Limits on short-range order in an alloy on the triangular lattice

The infinite triangular lattice consists of the integer points (x, y), with metric R² = x² + xy + y². A fraction θ of the sites hold solute atoms (n = 1), and the rest host atoms (n = 0). Each symmetry class of pairs has a mean P = ⟨nᵢnⱼ⟩ and a Warren–Cowley parameter α = (P − θ²)/(θ − θ²).

class | R² | example | pairs per site
1 | 1 | (0,0) to (1,0) | 3
2 | 3 | (0,0) to (1,1) | 3
3 | 4 | (0,0) to (2,0) | 3
5 | 9 | (0,0) to (3,0) | 3

Bound α₅ from both sides, over all arrangements with (θ, α₁, α₂, α₃) = (1/2, −0.2, 0.35, 0.1), (1/4, 0.8, 0.6, 0.6), (1/4, −0.2, −0.3, 0.5), (1/2, 0.8, 0.7, 0.6), (1/5, 0.7, 0.4, 0.4), (1/4, 0.25, 0.35, −0.05), (1/4, 0.4, 0.35, 0.4), (1/2, −0.25, −0.3, 0.6) or (1/4, 0.3, 0.3, −0.1).

An inequality that holds in every state of a small cluster can be averaged over all the cluster's symmetry images. That makes it a linear constraint on the moments (θ, P₁, P₂, P₃, P₅) in any configuration, periodic or not. Below, a, b, c, … are the values on a cluster's sites, in order, and brackets give the classes of their pairs. Coexisting domains of periodic structures attain any weighted mean of their moments.

For (1/2, −0.2, 0.35, 0.1), P = (1 + α)/4.
On the equilateral triangle a (0,0), b (1,0), c (0,1) [all pairs in class 1], the integer N = a+b+c has ⟨N⟩ = 3θ and ⟨N²⟩ = 3θ + 6P₁, so (N−1)(N−2) ≥ 0 gives L₁ = 1 − 3θ + 3P₁ ≥ 0.
P₁ = (3θ + L₁ − 1)/3 ≥ 1/6, so α₁ ≥ −1/3. Let I be solute atoms only where x − y ≡ 0 mod 3 (3-site √3×√3 cell), with moments (1/3, 0, 1/3, 0, 1/3). Let II be host atoms only where x − y ≡ 0 mod 3 (3-site √3×√3 cell), with moments (2/3, 1/3, 2/3, 1/3, 2/3). The mixture (1/2) I + (1/2) II attains it.
On (0,0), (1,0) [in class 1], L₂ = ⟨b(1−a)⟩ = θ − P₁ ≥ 0.
P₁ = θ − L₂ ≤ 1/2, so α₁ ≤ 1. Let III be the pure host, with moments (0, 0, 0, 0, 0). Let IV be the pure solute, with moments (1, 1, 1, 1, 1). The mixture (1/2) III + (1/2) IV attains it.

Now fix α₁ = −0.2, so that P₁ = 1/5.
On the equilateral triangle a (2,0), b (0,1), c (1,2) [all pairs in class 2], (a+b+c−1)(a+b+c−2) ≥ 0 gives L₃ = 1 − 3θ + 3P₂ ≥ 0.
P₂ = (3θ + L₃ − 1)/3 ≥ 1/6, so α₂ ≥ −1/3. Let V be solute atoms only where y ≡ 0 mod 2 (2-site cell), with moments (1/2, 1/6, 1/6, 1/2, 1/6). Let VI be solute atoms only where y ≡ 0, 1 mod 4 (4-site cell), with moments (1/2, 1/3, 1/6, 1/6, 1/3). The mixture (4/5) V + (1/5) VI attains it.
On (0,0), (1,1) [in class 2], L₄ = ⟨b(1−a)⟩ = θ − P₂ ≥ 0.
P₂ = θ − L₄ ≤ 1/2, so α₂ ≤ 1. The mixture (1/10) III + (3/10) I + (3/5) II attains it.

Now fix α₂ = 0.35, so that P₁ = 1/5 and P₂ = 27/80.
On (0,0), (2,0), (0,2) [all pairs in class 3], (a+b+c−1)(a+b+c−2) ≥ 0 gives L₅ = 1 − 3θ + 3P₃ ≥ 0.
P₃ = (3θ + L₅ − 1)/3 ≥ 1/6, so α₃ ≥ −1/3. Let VII be solute atoms only where x − y ≡ 0, 1 mod 4 (4-site cell), with moments (1/2, 1/6, 1/3, 1/6, 1/6). Let VIII be solute atoms only where 2x − y ≡ 0, 1, 2, 3 mod 8 (8-site cell), with moments (1/2, 1/4, 1/6, 1/6, 1/4). The mixture (17/80) I + (7/40) VII + (2/5) VIII + (17/80) II attains it.
On (0,0), (2,0), (0,1) [ac in class 1; bc in 2; ab in 3], (a−b+c)(a−b+c−1) ≥ 0 gives L₆ = θ + P₁ − P₂ − P₃ ≥ 0.
P₃ = θ + P₁ − P₂ − L₆ ≤ 29/80, so α₃ ≤ 9/20. The mixture (57/160) I + (39/80) V + (9/160) II + (1/10) IV attains it.

Now fix α₃ = 0.1, so that P₁ = 1/5, P₂ = 27/80 and P₃ = 11/40.
On (0,0), (3,0), (1,1) [ac, bc in 2; ab in 5], (a+b−c)(a+b−c−1) ≥ 0 gives L₇ = θ − 2P₂ + P₅ ≥ 0.
P₅ = 2P₂ + L₇ − θ ≥ 7/40, so α₅ ≥ −3/10. Let IX be solute atoms only where x − y ≡ 0, 1, 3, 5, 8, 10 mod 12 (12-site cell), with moments (1/2, 1/6, 1/3, 5/18, 1/6). Let X be solute atoms only where x − y ≡ 0, 1, 2, 3, 4, 5 mod 12 (12-site cell), with moments (1/2, 7/18, 1/3, 5/18, 1/6). The mixture (1/80) III + (3/40) VII + (63/80) IX + (9/80) X + (1/80) IV attains it.
On (0,0), (1,0), (3,0) [ab in 1; bc in 3; ac in 5], (a+b−c)(a+b−c−1) ≥ 0 gives L₈ = θ + P₁ − P₃ − P₅ ≥ 0.
P₅ = θ + P₁ − P₃ − L₈ ≤ 17/40, so α₅ ≤ 7/10. Let XI be solute atoms only at (0,0), with periods (2,0), (0,2) (4-site 2×2 cell), with moments (1/4, 0, 0, 1/4, 0). Let XII be host atoms only at (0,0), (2,0), (2,1), (0,2), with periods (3,0), (0,3) (9-site 3×3 cell), with moments (5/9, 8/27, 2/9, 8/27, 5/9). The mixture (1/6) XI + (37/240) I + (1/10) V + (21/80) XII + (19/60) II attains it. These bounds on α₅ span 50% of a lone pair's range, −1 to 1.

For (1/4, 0.8, 0.6, 0.6), P = (1 + 3α)/16, so P₁ = 17/80, P₂ = 7/40 and P₃ = 7/40.
On the sites of L₈, (a−b+c)(a−b+c−1) ≥ 0 gives L₉ = θ − P₁ − P₃ + P₅ ≥ 0.
P₅ = P₁ + P₃ + L₉ − θ ≥ 11/80, so α₅ ≥ 2/5. Let XIII be solute atoms only where y ≡ 0, 1, 2 mod 6 (6-site cell), with moments (1/2, 7/18, 5/18, 5/18, 1/6). The mixture (93/160) III + (27/80) XIII + (13/160) IV attains it.
On the sites of L₈, (b+c−a)(b+c−a−1) ≥ 0 gives L₁₀ = θ − P₁ + P₃ − P₅ ≥ 0.
P₅ = θ − P₁ + P₃ − L₁₀ ≤ 17/80, so α₅ ≤ 4/5. The mixture (51/80) III + (9/40) VI + (11/80) IV attains it. These bounds on α₅ span 30% of a lone pair's range, −1/3 to 1. They rule out α₅ = 0.

For (1/4, −0.2, −0.3, 0.5), P = (1 + 3α)/16, so P₁ = 1/40, P₂ = 1/160 and P₃ = 5/32.
Trivially P₅ ≥ 0, so α₅ ≥ −1/3. Let XIV be solute atoms only at (2,−2), (−5,0), (−1,0), (0,0), (4,0), (−3,1), (1,1), (6,1), (1,2), (3,2), (3,3), (0,4), (−1,5), with periods (8,−2), (2,6) (52-site 2√13×2√13 cell), with moments (1/4, 1/26, 1/26, 1/52, 0). Let XV be solute atoms only at (0,0), (2,1), (1,2), with periods (2,2), (−2,4) (12-site 2√3×2√3 cell), with moments (1/4, 1/12, 0, 0, 0). The mixture (49/80) XI + (13/80) XIV + (9/40) XV attains it.
P₅ = θ + P₁ − P₃ − L₈ ≤ 19/160, so α₅ ≤ 3/10. Let XVI be solute atoms only at (0,0), (0,2), with periods (3,0), (0,3) (9-site 3×3 cell), with moments (2/9, 1/27, 0, 1/27, 2/9). Let XVII be solute atoms only where y ≡ 0 mod 3 (3-site cell), with moments (1/3, 1/9, 0, 1/9, 1/3). The mixture (81/224) XVI + (21/40) XI + (9/560) I + (27/280) XVII + (1/1120) IV attains it. These bounds on α₅ span 48% of a lone pair's range, −1/3 to 1.

For (1/2, 0.8, 0.7, 0.6), P = (1 + α)/4, so P₁ = 9/20, P₂ = 17/40 and P₃ = 2/5.
P₅ = 2P₂ + L₇ − θ ≥ 7/20, so α₅ ≥ 2/5. The mixture (11/40) III + (9/20) X + (11/40) IV attains it.
On a (1,−1), b (0,0), c (1,0), d (2,0), e (3,0), f (0,1), g (1,1), k (2,1), l (0,2), m (1,2), add these lines, whose means follow the arrows:
  2(b + d + g) + c + f + k + l → 10θ
  cf − (ab + cg + dg + ek + gl + gm + km + lm) − 2(bc + bf + cd + de + fl) → −17P₁
  fm − (ad + bg + ck + cl + dm) − 2df → −6P₂
  3bd + 2(bl + ce + cm + dl + em) + ag + fk → 15P₃
  −2be → −2P₅
  ae + ef − (bm + el) → 0, in a further class 4, with R² = 7
Over 2¹⁰ states the least sum is 0, so L₁₁ = 10θ − 17P₁ − 6P₂ + 15P₃ − 2P₅ ≥ 0.
P₅ = (10θ − 17P₁ − 6P₂ + 15P₃ − L₁₁)/2 ≤ 2/5, so α₅ ≤ 3/5. Let XVIII be solute atoms only where x − y ≡ 0, 1, 2, 3 mod 8 (8-site cell), with moments (1/2, 1/3, 1/4, 1/6, 1/6). The mixture (7/20) III + (3/10) XVIII + (7/20) IV attains it. These bounds on α₅ span 10% of a lone pair's range, −1 to 1. They rule out α₅ = 0.

For (1/5, 0.7, 0.4, 0.4), P = (1 + 4α)/25, so P₁ = 19/125, P₂ = 13/125 and P₃ = 13/125.
On a (2,−1), b (0,0), c (1,0), d (2,0), e (3,0), f (0,1), g (1,1), k (2,1), l (0,2), m (1,2), o (2,2), add:
  6(c + k) + 5d + 2(f + m) + g + l → 23θ
  2(cd + dk) − (cf + fg + gl + gm + km) − 2(bf + fl + lm + mo) − 4(ac + bc + ek + ko) − 5(ad + cg + de + dg + gk) → −50P₁
  5(ae + ag + eg) + 4(bg + ck + go) + 3(ab + eo) + cl + df + dm + fm + kl → 38P₂
  bl + lo − (cm + dl + fk) − 2(bd + do) − 4(ak + ce) → −13P₃
  3(ao + be) → 6P₅
  al + bm + el + fo − 2(bk + co) → 0, in class 4
Over 2¹¹ states the least sum is 0, so L₁₂ = 23θ − 50P₁ + 38P₂ − 13P₃ + 6P₅ ≥ 0.
P₅ = (50P₁ + 13P₃ + L₁₂ − 23θ − 38P₂)/6 ≥ 1/15, so α₅ ≥ 1/6. Let XIX be solute atoms only where y ≡ 0, 1 mod 5 (5-site cell), with moments (2/5, 4/15, 2/15, 2/15, 2/15). The mixture (73/125) III + (2/25) XIX + (42/125) XIII attains it.
P₅ = θ − P₁ + P₃ − L₁₀ ≤ 19/125, so α₅ ≤ 7/10. The mixture (82/125) III + (36/125) VI + (7/125) IV attains it. These bounds on α₅ span 43% of a lone pair's range, −1/4 to 1. They rule out α₅ = 0.

For (1/4, 0.25, 0.35, −0.05), P = (1 + 3α)/16, so P₁ = 7/64, P₂ = 41/320 and P₃ = 17/320.
On the centred triangle a (0,0), b (3,0), c (1,1), d (0,3) [ac, bc, cd in 2; ab, ad, bd in 5], N = a+b−c+d has ⟨N⟩ = 2θ and ⟨N²⟩ = 4θ − 6P₂ + 6P₅, so N(N−1) ≥ 0 gives L₁₃ = θ − 3P₂ + 3P₅ ≥ 0.
P₅ = (3P₂ + L₁₃ − θ)/3 ≥ 43/960, so α₅ ≥ −17/180. Let XX be solute atoms only where x − y ≡ 0, 1 mod 8 (8-site cell), with moments (1/4, 1/12, 1/12, 0, 0). Let XXI be solute atoms only where x − y ≡ 0, 1, 3, 4 mod 11 (11-site cell), with moments (4/11, 5/33, 8/33, 1/11, 4/33). The mixture (77/320) III + (37/80) XX + (33/320) XXI + (29/320) VII + (33/320) X attains it.
P₅ = θ − P₁ + P₃ − L₁₀ ≤ 31/160, so α₅ ≤ 7/10. Let XXII be solute atoms only at (0,−1), (4,−1), (−1,0), (0,0), (3,0), (4,0), (−1,1), (3,1), (0,3), (3,3), (4,3), (−1,4), (0,4), (3,4), with periods (7,0), (0,7) (49-site 7×7 cell), with moments (2/7, 16/147, 2/147, 5/147, 29/147). The mixture (25/64) III + (49/640) XXII + (147/640) I + (97/320) VI only reaches 25/36. These bounds on α₅ span 60% of a lone pair's range, −1/3 to 1.

For (1/4, 0.4, 0.35, 0.4), P = (1 + 3α)/16, so P₁ = 11/80, P₂ = 41/320 and P₃ = 11/80.
P₅ = (3P₂ + L₁₃ − θ)/3 ≥ 43/960, so α₅ ≥ −17/180. Let XXIII be solute atoms only at (−1,0), (0,0), (1,0), (2,1), (4,1), (0,2), (2,2), (0,4), (1,5), with periods (3,3), (−3,6) (27-site 3√3×3√3 cell), with moments (1/3, 4/81, 1/9, 16/81, 0). Let XXIV be solute atoms only at (1,−1), (−1,0), (0,0), (1,0), (−1,1), (4,1), (0,2), (2,2), (0,4), with periods (3,3), (−3,6) (27-site 3√3×3√3 cell), with moments (1/3, 8/81, 1/9, 14/81, 0). The mixture (123/320) III + (13/880) XI + (279/7040) XXIII + (2007/7040) XXIV + (243/880) X only reaches −29/330.
P₅ = θ + P₁ − P₃ − L₈ ≤ 1/4, so α₅ ≤ 1. The mixture (53/96) III + (17/320) I + (117/320) XII + (7/240) IV attains it. These bounds on α₅ span 82% of a lone pair's range, −1/3 to 1.

For (1/2, −0.25, −0.3, 0.6), P = (1 + α)/4, so P₁ = 3/16, P₂ = 7/40 and P₃ = 2/5.
On a cluster of 14 sites, optimized weights (not listed), checked on all 2¹⁴ states, give L₁₄ = 15 − 51θ + 20P₁ + 21P₂ + 6P₃ + 4P₅ ≥ 0.
P₅ = (51θ + L₁₄ − 15 − 20P₁ − 21P₂ − 6P₃)/4 ≥ 27/160, so α₅ ≥ −13/40. Let XXV be solute atoms only where 2x − y ≡ 0, 1, 3, 6, 8 mod 10 (10-site cell), with moments (1/2, 7/30, 1/5, 1/6, 1/6). The mixture (7/10) V + (1/4) XXV + (1/20) VIII only reaches −19/60.
P₅ = θ + P₁ − P₃ − L₈ ≤ 23/80, so α₅ ≤ 3/20. Let XXVI be solute atoms only where 7x − y ≡ 0, 1, 3, 4, 6, 9, 11, 13, 14, 16, 19, 22 mod 24 (24-site cell), with moments (1/2, 7/36, 2/9, 5/18, 5/12). Let XXVII be solute atoms only where 7x − y ≡ 0, 1, 3, 4, 6, 9, 11, 14 mod 16 (16-site cell), with moments (1/2, 5/24, 1/6, 1/3, 3/8). The mixture (9/20) V + (3/20) XXVI + (2/5) XXVII attains it. These bounds on α₅ span 24% of a lone pair's range, −1 to 1.

For (1/4, 0.3, 0.3, −0.1), P = (1 + 3α)/16, so P₁ = 19/160, P₂ = 19/160 and P₃ = 7/160.
On a cluster of 15 sites, optimized weights (not listed), checked on all 2¹⁵ states, give L₁₅ = 19θ − 24P₁ − 33P₂ + 33P₃ + 16P₅ ≥ 0.
P₅ = (24P₁ + 33P₂ + L₁₅ − 19θ − 33P₃)/16 ≥ 23/640, so α₅ ≥ −17/120. Let XXVIII be solute atoms only where x − y ≡ 0, 1, 2, 3 mod 10 (10-site cell), with moments (2/5, 4/15, 1/5, 2/15, 1/15). The mixture (17/80) III + (2/5) XX + (3/80) I + (11/160) XXI + (9/32) XXVIII only reaches −11/90.
On a (0,0), b (1,0), c (2,0), d (3,0), e (0,1), f (0,2), g (0,3), add:
  a + c + f → 3θ
  be − (ab + ae + bc + cd + ef + fg) → −5P₁
  −(bf + ce) → −2P₂
  ac + af + bd + cf + eg → 5P₃
  dg − (ad + ag) → −P₅
  bg + de − (cg + df) → 0, in class 4
Over 2⁷ states the least sum is 0, so L₁₆ = 3θ − 5P₁ − 2P₂ + 5P₃ − P₅ ≥ 0.
P₅ = 3θ − 5P₁ − 2P₂ + 5P₃ − L₁₆ ≤ 11/80, so α₅ ≤ 2/5. Let XXIX be solute atoms only where 4x − y ≡ 0, 1, 2, 5, 6, 17, 18 mod 21 (21-site √21×√21 cell), with moments (1/3, 4/21, 2/21, 1/21, 2/21). The mixture (107/320) III + (27/160) I + (21/64) XXIX + (21/160) VI + (3/80) XVIII attains it. These bounds on α₅ span 41% of a lone pair's range, −1/3 to 1.

The searches whose results were kept took 3 s.